Positive kernels for the spin-½ chain with Heisenberg couplings 1/r⁴

Each site n ∈ ℤ has a spin Sₙ of length ½ (ħ = 1), and

H = Σₙ Σᵣ J(r) Sₙ·Sₙ₊ᵣ,

with J(r) = 1/r⁴ for every r ≥ 1. Bound the ground-state energy per site, e, with no cut-off on the range.

Bounds are rounded outwards (lower ones down, upper ones up), and each term of a lower bound, such as the self-energy, is rounded down. Gaps and percentages come from the printed numbers.

For a block of ℓ adjacent spins with total spin T, let Q(ℓ) = T² ≥ 0. Summed over positions, it holds each pair at distance r < ℓ with weight 2(ℓ − r), and each Sₙ² with weight ℓ. Since J = 1, 1/16, 1/81, 1/256, 1/625, 1/1296, … is convex, the numbers a(ℓ) = [J(ℓ − 1) − 2J(ℓ) + J(ℓ + 1)]/2 are positive: a(4) ≈ 0.00307, a(5) ≈ 0.000739, a(6) ≈ 0.000237, a(7) ≈ 0.0000914, …. Per site, the sum of a(ℓ)Q(ℓ) over ℓ ≥ 4 is ½G(0) Sₙ² + Σᵣ G(r) Sₙ·Sₙ₊ᵣ, where G equals J for r ≥ 3 and continues inwards along a straight line, G(2) = 431/20736, G(1) = 101/3456 and G(0) = 781/20736. G is called a positive kernel because this operator is nonnegative. Odd blocks have half-integer spin and Q ≥ 3/4, so it is even at least (3/4)[a(5) + a(7) + …] ≥ 0.0006.

Taking that operator out of H leaves J − G = 3355/3456 at r = 1 and 865/20736 at r = 2, and the self-energy −(781/41472) Sₙ² = −781/55296. Apart from that constant, this is the sum of the translates of

K = (3355/6912) (S₁·S₂ + S₂·S₃) + (865/20736) S₁·S₃,

and so at least K's lowest level per site. The sectors of K begin at −39395/82944 ≈ −0.4750 for total spin ½ (2 multiplets) and 20995/82944 ≈ 0.253 for 3/2 (1). So e ≥ −0.475 − 0.0142 + 0.0006 = −0.4886.

A matrix-product state of bond dimension 24, with blocks of over 49 spins bounded piecewise by Cauchy–Schwarz, gives e ≤ −0.4334. It has ⟨Q(4)⟩ = 0.77, ⟨Q(5)⟩ = 0.89, ⟨Q(6)⟩ = 0.85, ⟨Q(7)⟩ = 0.94 and ⟨Q(12)⟩ = 0.98. Its Σ a(ℓ)[⟨Q(ℓ)⟩ − min Q(ℓ)] over 4 ≤ ℓ ≤ 49 is 0.0027, which is 5% of the gap from −0.4334 down to −0.4886.

Using only blocks with ℓ ≥ 6 gives G(0), …, G(4) ≈ 0.00574, 0.00491, 0.00409, 0.00326, 0.00243, so J − G ≈ 0.9951, 0.0584, 0.0091, 0.0015. Sharing each remaining term unevenly among its copies on five spins gives

K = 0.2 S₁·S₂ + 0.29755 S₂·S₃ + 0.29755 S₃·S₄ + 0.2 S₄·S₅ + 0.05 S₁·S₃ − 0.0416 S₂·S₄ + 0.05 S₃·S₅ + 0.00455 S₁·S₄ + 0.00455 S₂·S₅ + 0.0015 S₁·S₅.

The sectors of K begin at −0.45501 for total spin ½, −0.253 for 3/2 and 10641/40000 ≈ 0.266 for 5/2. So e ≥ −0.4551 − 0.0022 (self-energy) − 0.0001 (rounding of the couplings) = −0.4574, leaving out the odd blocks' gain of about 0.00009.

Below, couplings that fit in a cluster are bounded by minimizing over density matrices with equal left and right marginals. The longer ones are each set to their least value, −0.75 J(r), or absorbed in a kernel that equals J at those distances. It is the straight line, or an optimized one that may hold any squares of weighted sums of 25 adjacent spins and reweight the odd blocks. A gap is the distance to −0.4334 as a fraction of |e| ≈ 0.4334.

spins | ΣJ beyond the cluster | bond by bond | gap | straight line | gap | optimized | gap | its time
3 | 0.020 | −0.500 | 15% | −0.4885 | 13% | −0.4884 | 13% | 0.06 s
4 | 0.0075 | −0.497 | 15% | −0.4885 | 13% | −0.4884 | 13% | 0.08 s
5 | 0.0036 | −0.459 | 5.9% | −0.457 | 5.4% | −0.457 | 5.4% | 0.08 s
6 | 0.0020 | −0.459 | 5.9% | −0.457 | 5.4% | −0.457 | 5.4% | 0.1 s
7 | 0.0012 | −0.448 | 3.4% | −0.447 | 3.1% | −0.447 | 3.1% | 0.3 s
8 | 0.00078 | −0.447 | 3.1% | −0.447 | 3.1% | −0.447 | 3.1% | 0.2 s
9 | 0.00054 | −0.44191 | 2.0% | −0.4416 | 1.9% | −0.4416 | 1.9% | 0.5 s
10 | 0.00039 | −0.4419 | 2.0% | −0.4416 | 1.9% | −0.4416 | 1.9% | 4 s

Altogether −0.4416 ≤ e ≤ −0.4334. The lower bound comes from the table's optimized entry for nine spins, by a separate certificate that is not printed. On ten spins the treatment of the far bonds hardly matters. The kernels there, and the uncertified means of Sₙ·Sₙ₊ᵣ, are:

r | J | straight-line G | optimized G | mean with the optimized G | in the trial state
0 | – | 0.00042 | 0.00058 | – | –
1 | 1.0 | 0.00039 | 0.00055 | −0.451 | −0.443
2 | 0.063 | 0.00035 | 0.00052 | 0.187 | 0.178
3 | 0.012 | 0.00032 | 0.00048 | −0.168 | −0.145
4 | 0.0039 | 0.00029 | 0.00042 | 0.125 | 0.099
5 | 0.0016 | 0.00026 | 0.00037 | −0.136 | −0.088
6 | 0.00077 | 0.00023 | 0.00031 | 0.125 | 0.069
7 | 0.00042 | 0.00020 | 0.00025 | −0.168 | −0.064
8 | 0.00024 | 0.00016 | 0.00020 | 0.187 | 0.054
9 | 0.00015 | 0.00013 | 0.00015 | −0.451 | −0.050